Barta's bound for the Heisenberg model on a 16-site fragment of the square lattice

For 16 spins 1/2, H = Σ Sᵢ·Sⱼ over 22 bonds: the path 3–4–…–8, 1–2, 1–5, 2–6, 4–9, 5–10, 6–11, 7–12, 9–10, 9–13, 10–11, 10–14, 11–12, 11–15, 12–16, 13–14, 14–15, 15–16. Bound the lowest energy E with total Sᶻ = 0, and the step from E to the lowest energy with Sᶻ = 1.

Bounds are rounded outwards (lower ones down, upper ones up) unless marked “about”. Errors and the step's range come from the printed bounds.

Rotating the sublattice {1,4,6,8,10,12,13,15} by π about z (Marshall) makes every exchange element −1/2, so E ≥ min Hψ/ψ for any ψ > 0 on the 12,870 configurations with 8 spins down. By Lieb–Mattis the ground state has spin (8 − 8)/2 = 0, so E is its energy. If a counts antiparallel bonds, ψ = 1 has Hψ/ψ = 5.5 − a. As a is at most 22 and averages 22×2×8×8/(16×15) = 176/15, −16.5 ≤ E ≤ −6.233.

Take ψ = tᵃ with t = 1.28. Exchanging an antiparallel bond's spins adds −½t^(the change in a) to the diagonal energy. The worst configuration at each a:
a | configurations | down spins of the worst | Hψ/ψ
22 | 2 | {1,4,6,8,10,12,13,15} | −5.5 − ½(3t⁻² + 4t⁻³ + 5t⁻⁴ + 6t⁻⁵ + 4t⁻⁶) ≥ −9.629
20 | 8 | {1,4,6,7,10,12,13,15} | −4.5 − ½(t² + t⁻¹ + 3t⁻² + 4t⁻³ + 5t⁻⁴ + 4t⁻⁵ + 2t⁻⁶) ≥ −9.320
19 | 20 | {2,3,5,8,9,11,12,14} | −4 − ½(t + 2 + t⁻¹ + 5t⁻² + 2t⁻³ + 4t⁻⁴ + 3t⁻⁵ + t⁻⁶) ≥ −9.329
18 | 60 | {2,4,5,8,10,12,13,15} | −3.5 − ½(t² + 4 + 4t⁻² + 8t⁻³ + t⁻⁴) ≥ −9.634
17 | 172 | {1,4,6,8,10,11,13,15} | −3 − ½(t⁵ + t + 1 + t⁻¹ + 4t⁻² + 4t⁻³ + 4t⁻⁴ + t⁻⁵) ≥ −9.314
16 | 334 | {1,4,6,8,11,12,13,15} | −2.5 − ½(t⁶ + 1 + 4t⁻¹ + 8t⁻² + 2t⁻³) ≥ −9.680
15 | 704 | {1,3,6,7,9,11,14,15} | −2 − ½(t³ + t² + t + 6 + 2t⁻¹ + 2t⁻² + 2t⁻³) ≥ −9.377
14 | 1340 | {1,4,5,8,11,12,13,15} | −1.5 − ½(5t² + 5 + 4t⁻¹) ≥ −9.659
13 | 1848 | {2,3,8…12,14} | −1 − ½(t⁶ + t² + 2t + 7 + 2t⁻¹) ≥ −9.580
12 | 2348 | {2,3,6,7,9,11,13,15} | −0.5 − ½(t⁶ + 2t² + 4t + 5) ≥ −9.398
11 | 2364 | {2,3,8,9,10,11,14,15} | −½(t⁶ + 2t³ + 2t² + t + 4 + t⁻¹) ≥ −8.966
10 | 1764 | {3,5,6,8,10,11,14,15} | 0.5 − ½(2t⁵ + 2t³ + 2t² + 2t + 2) ≥ −8.952
9 | 1060 | {2,3,5,6,10,11,14,15} | 1 − ½(3t⁵ + 2t³ + t + 3) ≥ −8.392
8 | 552 | {4,5,6,7,9,10,11,12} | 1.5 − ½(2t⁵ + 2t⁴ + 2t³ + 2t²) ≥ −8.356
7 | 216 | {2,3,4,6,7,8,9,13} | 2 − ½(t⁵ + 2t⁴ + 2t³ + 2t²) ≥ −6.138
6 | 58 | {1,2,5,6,10,11,14,15} | 2.5 − ½(4t⁵ + 2t³) ≥ −6.470
5 | 16 | {1,2,4,5,9,10,13,14} | 3 − ½(t⁶ + 2t⁴ + 2t²) ≥ −3.522
4 | 4 | {1…8} | 3.5 − ½(2t⁶ + 2t⁴) ≥ −3.583
So E ≥ −9.680. Raising t worsens the row a = 16, and lowering it a = 18. Numerically, those values of a hold 12% and 12% of the true state's weight.

For comparison, H is the sum of the stars of 1, 2, 3 and 4 bonds around {1,4,6,8,10,12,13,15}, with the minima −(1 + 2)/4, −(2 + 2)/4, −(3 + 2)/4 and −(4 + 2)/4, so E ≥ −0.75 − 2×1 − 3×1.25 − 2×1.5 = −9.5.

The eigenvector certifies −8.54732 ≤ E ≤ −8.54731. Barta's and Rayleigh's bounds, each optimized, with parameters counted after symmetry and errors relative to that upper end:
  tᵃ (1 parameter): −9.667 (13%) and −8.052 (5.8%)
  a factor per bond (13 parameters, 0.1 s): −9.244 (8.2%) and −8.301 (2.9%)
  + pairs at distance 2 (29 parameters, 0.3 s): −9.114 (6.6%) and −8.422 (1.5%)
  + all pairs (56 parameters, 0.9 s): −8.902 (4.1%) and −8.492 (0.65%)
Rayleigh's best t is about 1.415, and at its unrounded value Barta's bound is about −13.1.

With 7 spins down, such functions give [−8.576, −8.136]. So by them alone the singlet–triplet gap lies between −8.576 + 8.492 = −0.084 and −8.136 + 8.902 = 0.766, which doesn't even show its sign. That sector's eigenvector certifies [−8.18188, −8.18187], and the two eigenvectors narrow the difference to [0.36543, 0.36545].